Klein–Gordon levels of a kaon bound to a uniformly charged Th nucleus, from both sides

In the continuum in three dimensions (ħ = c = 1, unit mass), (E − V)²ψ = (1 − ∇²)ψ with V = −0.657(3 − r²/324)/36 for r < 18 and −0.657/r beyond. This models a fixed nucleus with Z = 90, with rounded parameters and no other forces, and mc² is taken as 493.7 MeV. Bound the lowest positive E for ℓ = 0, ℓ = 1 and ℓ = 2. Errors are relative to the binding energy 1 − E.

Bounds are rounded outwards (lower ones down, upper ones up). Errors come from the printed numbers.

In each sector, and for any φ(r), completing a square gives 1 − ∇² ≥ M = 1 + φ′ + (2ℓ + 2)φ/r − φ². A solution needs (E − V)² ≥ M somewhere, and V ≤ 0, so E ≥ inf L with L = V + √M. From above, a trial energy E < 1 is at or above the level once ⟨(E − V)²⟩ ≥ 1 + ⟨p²⟩ in some state, so any reduced radial function u gives E ≤ ⟨V⟩ + √(1 + ⟨p²⟩ − ⟨V²⟩ + ⟨V⟩²). From a simple start, and with coefficients from convex optimization, each step adds the term that does best and can be rounded and proved in interval arithmetic, with near ties going to the shorter formula. A few of the others, picked by rank, are compared with it, using unrounded and uncertified optima. The tables give L at a few radii, the lower bound's error, and the time to round and prove it. Errors are measured from the middle of a validated node count's interval.

Take ℓ = 0. A point nucleus gives no bound, since 0.657 > 0.5.
1. With φ = 0.1, M = 0.2/r + 0.99 and L ≥ 0.9558, tightest at r ≈ 9.6.
2. Adding r/(2500 + r²) removes 84% of the error. That gain would be 95% as large with r e^(−0.02r) and 37% with r/(50 + r). With φ = 0.004 + 24.5r/(2500 + r²), M = 0.008/r + 0.999984 + 73.5/(2500 + r²) − 0.196r/(2500 + r²) − 649.25r²/(2500 + r²)² and L ≥ 0.96014, tightest at r ≈ 8.6 and 45.
3. Adding e^(−0.02r) removes 55% of the error. That gain would be 76% as large with r/√(2500 + r²) and 10% with r/(5 + r). With φ = −0.27 + 39.4r/(2500 + r²) + 0.27e^(−0.02r), M = −0.54/r + 0.9271 + 0.54e^(−0.02r)/r + 0.1404e^(−0.02r) − 0.0729e^(−0.04r) + 118.2/(2500 + r²) + 21.276r/(2500 + r²) − 21.276r e^(−0.02r)/(2500 + r²) − 1631.16r²/(2500 + r²)² and L ≥ 0.96059, tightest at r ≈ 11.
A node count gives 0.96096100 < E < 0.96096101.
step | L(2) | L(6.2) | L(11) | L(16) | L(20) | error | time
1 | 0.9895 | 0.9585 | 0.9561 | 0.9609 | 0.9671 | 13% | 20 ms
2 | 0.96173 | 0.96027 | 0.96028 | 0.96173 | 0.96389 | 2.1% | 60 ms
3 | 0.96083 | 0.96081 | 0.96059 | 0.96122 | 0.96269 | 0.95% | 0.2 s
u = r e^(−0.12r) has ⟨p²⟩ = 9/625 = 0.0144, ⟨V⟩ ≈ −0.04457 and ⟨V²⟩ ≈ 0.00207, so the root is about 1.00713 and E ≤ 0.9626 (4.2%). u = r e^(−0.339√(r² + 900)) has ⟨p²⟩ ≈ 0.01510816, ⟨V⟩ ≈ −0.04653901 and ⟨V²⟩ ≈ 0.00220832, so the root is about 1.00750470 and E ≤ 0.9609657 (0.012%). The Schrödinger level, near 0.9610100 with its rest mass, is too high by about 0.13%.

Take ℓ = 1. As V ≥ −0.657/r, N = ½ + √(2.25 − 0.431649) ≈ 1.84846 gives E ≥ N/√(N² + 0.431649) ≥ 0.9422 (99%).
1. With φ = 0.15, M = 0.6/r + 0.9775 and L ≥ 0.9664, tightest at r ≈ 14.
2. Adding r e^(−0.2r) removes 86% of the error. That gain would be 85% as large with r/√(400 + r²). With φ = 0.21 − 0.077r e^(−0.2r), M = 0.84/r + 0.9559 − 0.385e^(−0.2r) + 0.04774r e^(−0.2r) − 0.005929r²e^(−0.4r) and L ≥ 0.97026, tightest at r ≈ 16.
A node count gives 0.97091360 < E < 0.97091361.
step | L(5) | L(10) | L(15) | L(21) | L(30) | error | time
1 | 0.9943 | 0.9695 | 0.9666 | 0.9717 | 0.9768 | 16% | 20 ms
2 | 0.97136 | 0.97144 | 0.97038 | 0.97100 | 0.97131 | 2.2% | 80 ms
u = r² e^(−0.15r) has ⟨p²⟩ = 9/400 = 0.0225, ⟨V⟩ ≈ −0.03922 and ⟨V²⟩ ≈ 0.00164, so the root is about 1.01114 and E ≤ 0.9720 (3.7%). u = r² e^(−0.288√(r² + 625)) has ⟨p²⟩ ≈ 0.02306783, ⟨V⟩ ≈ −0.04051434 and ⟨V²⟩ ≈ 0.00170625, so the root is about 1.01143610 and E ≤ 0.9709218 (0.028%).

Take ℓ = 2. As V ≥ −0.657/r, N = ½ + √(6.25 − 0.431649) ≈ 2.91213 gives E ≥ N/√(N² + 0.431649) ≥ 0.9754 (22%).
1. With φ = 0.18, M = 1.08/r + 0.9676 and L ≥ 0.9769, tightest at r ≈ 17.
2. Adding r e^(−0.2r) removes 87% of the error. That gain would be 52% as large with r/(2500 + r²). With φ = 0.194 − 0.07r e^(−0.2r), M = 1.164/r + 0.962364 − 0.49e^(−0.2r) + 0.04116r e^(−0.2r) − 0.0049r²e^(−0.4r) and L ≥ 0.97942, tightest at r ≈ 16.
3. Adding r/(25 + r²) removes 34% of the error. That gain would be 96% as large with r/(5 + r). With φ = 0.15 − 0.115r e^(−0.2r) + 1.317r/(25 + r²), M = 0.9/r + 0.9775 − 0.805e^(−0.2r) + 0.0575r e^(−0.2r) − 0.013225r²e^(−0.4r) + 9.219/(25 + r²) − 0.3951r/(25 + r²) + 0.30291r²e^(−0.2r)/(25 + r²) − 4.368489r²/(25 + r²)² and L ≥ 0.97955, tightest at r ≈ 17 and 28.
A node count gives 0.9797998 < E < 0.9797999.
step | L(8) | L(14) | L(20) | L(28) | L(40) | error | time
1 | 0.9989 | 0.9784 | 0.9779 | 0.9796 | 0.9809 | 14% | 20 ms
2 | 0.97970 | 0.97962 | 0.98007 | 0.97970 | 0.97949 | 1.9% | 80 ms
3 | 0.97968 | 0.97986 | 0.97991 | 0.97956 | 0.98052 | 1.2% | 0.1 s
u = r³ e^(−0.16r) has ⟨p²⟩ = 16/625 = 0.0256, ⟨V⟩ ≈ −0.032467 and ⟨V²⟩ ≈ 0.001150, so the root is about 1.012672 and E ≤ 0.98021 (2.0%). u = r^4.3 e^(−0.231r) has ⟨p²⟩ ≈ 0.0266152, ⟨V⟩ ≈ −0.0333727 and ⟨V²⟩ ≈ 0.0011896, so the root is about 1.0131828 and E ≤ 0.979811 (0.055%).

Without the node counts, the best bounds above put the steps from one of these levels to the next between 4.58 and 5.11 MeV, and between 4.25 and 4.72 MeV.